Boundary terms in a cluster bound for the Kondo lattice model on the two-leg ladder at n = 1

Spin-½ electrons move on an infinite one-dimensional lattice with sites A and B in each cell. Each site i also has a localized spin ½, labelled i′. Each cell's bonds, with the far end's cell offset in brackets, are of two types:
  α (legs): A–A(1), B–B(1), with t = 1
  β (rungs): A–B, with t = 0.5
Each site has three bonds.

  H = −Σ_bonds t T_ij + Σ_sites J_K S_i·S_i′,

with T_ij = Σ_σ (c†_iσ c_jσ + h.c.) and S_i the spin at i. Here J_K = −8. There is n = 1 electron per site, and e is the ground-state energy per site.

Take the cluster A0 A1 B1 A2, with sites numbered 1 to 4 in that order. Sites are named by position, so B1 is site B of cell 1. Which equalities between the means of equivalent operators raise its lower bound on e most, once the weights of H's own terms are optimized?

Bounds are rounded outwards (lower ones down, upper ones up). Gaps and percentages come from the printed numbers.

Averaging a ground state over the lattice's symmetries keeps its energy and gives equivalent terms equal means. All sites are equivalent. So if a cluster operator h has the same total coefficient, for each type of term, as one cell of H, then 2e = ⟨h⟩, which is at least the lowest level λ of h over all sectors of particle number and Sᶻ. Particle–hole symmetry makes a chemical potential unnecessary. A cluster's means refer to the lowest state of h, or to a mixture if there are several. The cluster has the bonds α 12 24, β 23. Equal weights give
  h = −(T_12 + T_24) − 0.5 T_23 − 4(S_1·S_1′ + S_2·S_2′ + S_3·S_3′ + S_4·S_4′),
and e ≥ −2.8650. The largest sector has 346 states. Some of the means that should agree are (uncertified)
  S_1·S_1′ 0.202, S_2·S_2′ 0.153, S_3·S_3′ 0.238.
The optimized weights round to
  h = −2(T_12 + T_24)/2 − 0.5 T_23 − 0.73(S_1·S_1′ + S_4·S_4′)/2 − 15.27 S_2·S_2′.
With 0, 1, 2, … electrons the lowest levels are about 0.00, −4.35, −5.21, −5.293, −5.301, −5.293, −5.21, −4.35, 0.00. The proved minimum gives e ≥ −5.3010/2 = −2.6505.

Upper bounds come from trial states. Uncorrelated sites, filled at random so as to minimize just the on-site terms, have energy −2. A Fermi sea among frozen local spins (hardly any net spin) gives e ≤ −2.4699. Matrix-product states of bond dimension 16, 40 and 100 give e ≤ −2.4872, −2.5075 and −2.5142. A gap is the distance from a lower bound to −2.5142, relative to the energy −2 + 2.5142 = 0.5142 gained over the uncorrelated sites.

If operators F and G are equivalent in the lattice, a multiple of F − G may be added to h, and the best one forces ⟨F⟩ = ⟨G⟩. Below, operators are averaged over the permutations generated by (1 4). We write q_i = n_i − 1, X_ij = Σ_σ (c†_iσ c_jσ + h.c.)(n_i,−σ − ½) and S_ij = ½ c†_i σ c_j + h.c. (σ being the Pauli matrices). For the five types of operator whose means disagree most, among simple ones on up to three orbitals, imposing just the most violated relation gives
  S_2·S_3′ − S_2′·S_3, with mean 0.133: e ≥ −2.6496;
  q_2² − q_3², with mean 0.131: e ≥ −2.6493;
  X_31 − X_13, with mean 0.095: e ≥ −2.6475;
  S_1′·S_2 − S_1·S_2′, with mean 0.092: e ≥ −2.6444;
  S_1′·S_3 − S_1·S_3′, with mean 0.086: e ≥ −2.6493.
Each step below makes such trials and keeps the best, reoptimizing all coefficients. An arrow is a translation, and ~ another symmetry.
step | F | G | their sites | ⟨F⟩, ⟨G⟩ before | both after | lower bound | its rise as a share of the starting gap
1 | S_1′·S_2 | S_1·S_2′ | A0 A1 ~ A0 A1 | −0.222, −0.314 | −0.256 | −2.6444 | 4.5%
2 | S_1′·S_13 | S_3′·S_13 | A0 B1 ~ B1 A0 | −0.019, −0.078 | −0.033 | −2.6406 | 2.8%
3 | q_3² S_2′·S_3′ | q_2² S_2′·S_3′ | B1 A1 ~ A1 B1 | −0.016, −0.059 | −0.045 | −2.6372 | 2.5%
4 | q_1² S_1′·S_2′ | q_2² S_1′·S_2′ | A0 A1 ~ A1 A0 | −0.073, −0.095 | −0.090 | −2.6317 | 4.0%
5 | S_2·S_3′ | S_2′·S_3 | A1 B1 ~ A1 B1 | −0.143, −0.205 | −0.174 | −2.6313 | 0.3%
6 | S_1·S_3′ | S_1′·S_3 | A0 B1 ~ A0 B1 | 0.180, 0.170 | 0.173 | −2.6311 | 0.1%
7 | q_1² S_3·S_3′ | q_3² S_1·S_1′ | A0 B1 ~ B1 A0 | 0.035, 0.032 | 0.036 | −2.6308 | 0.2%
8 | X_31 | X_13 | B1 A0 ~ A0 B1 | 0.056, 0.052 | 0.054 | −2.6307 | 0.1%

At step 4 the largest mismatch, 0.079 between q_2² and q_3², would have gained 0.0009, against 0.0055 for the one kept.

Optimizing the weights of H's terms imposes 2 relations and gives −2.6505. Whole families (on any orbitals, primed or not) add to that:
family | more relations | lower bound | share of that gap closed
+ q_k² S_i·S_j | 9 | −2.6379 | 9.2%
+ S_i·S_j | 3 | −2.6430 | 5.5%
+ q_i² | 2 | −2.6457 | 3.5%
+ X_ij | 1 | −2.6475 | 2.2%
+ S_k·S_ij | 1 | −2.6496 | 0.7%
+ the families on up to two orbitals together | 6 | −2.6347 | 12%
+ the families on up to three orbitals together | 16 | −2.6305 | 15%
The single families' largest mismatches at the optimized weights are q_3² S_2·S_3′ 0.006 against q_2² S_2′·S_3 −0.040; S_2·S_3′ −0.067 against S_2′·S_3 −0.200; q_2² 0.207 against q_3² 0.076; X_31 0.134 against X_13 0.039; S_1′·S_13 −0.044 against S_3′·S_13 −0.078.
The last row took 0.3 s from a warm start, and the eight chosen relations reach 99.0% of its gain over their starting point.

The gap 0.1163 of the best bound splits among the terms of H by the difference of their uncertified means:
term | coefficient per site | mean in the bound | in the best trial state | part of the gap
S_i·S_i′ | −8 | 0.195 | 0.206 | −0.088
T_ij on α bonds | −1 | 0.942 | 0.796 | 0.146
T_ij on β bonds | −0.25 | 0.500 | 0.267 | 0.058

Result: −2.6305 ≤ e ≤ −2.5142, a gap of 23%. The lower bound comes from adding the families on up to three orbitals together, by a separate certificate that is not shown. The best mean-field energy found, −2.4699, is too high by 0.0443 to 0.1606.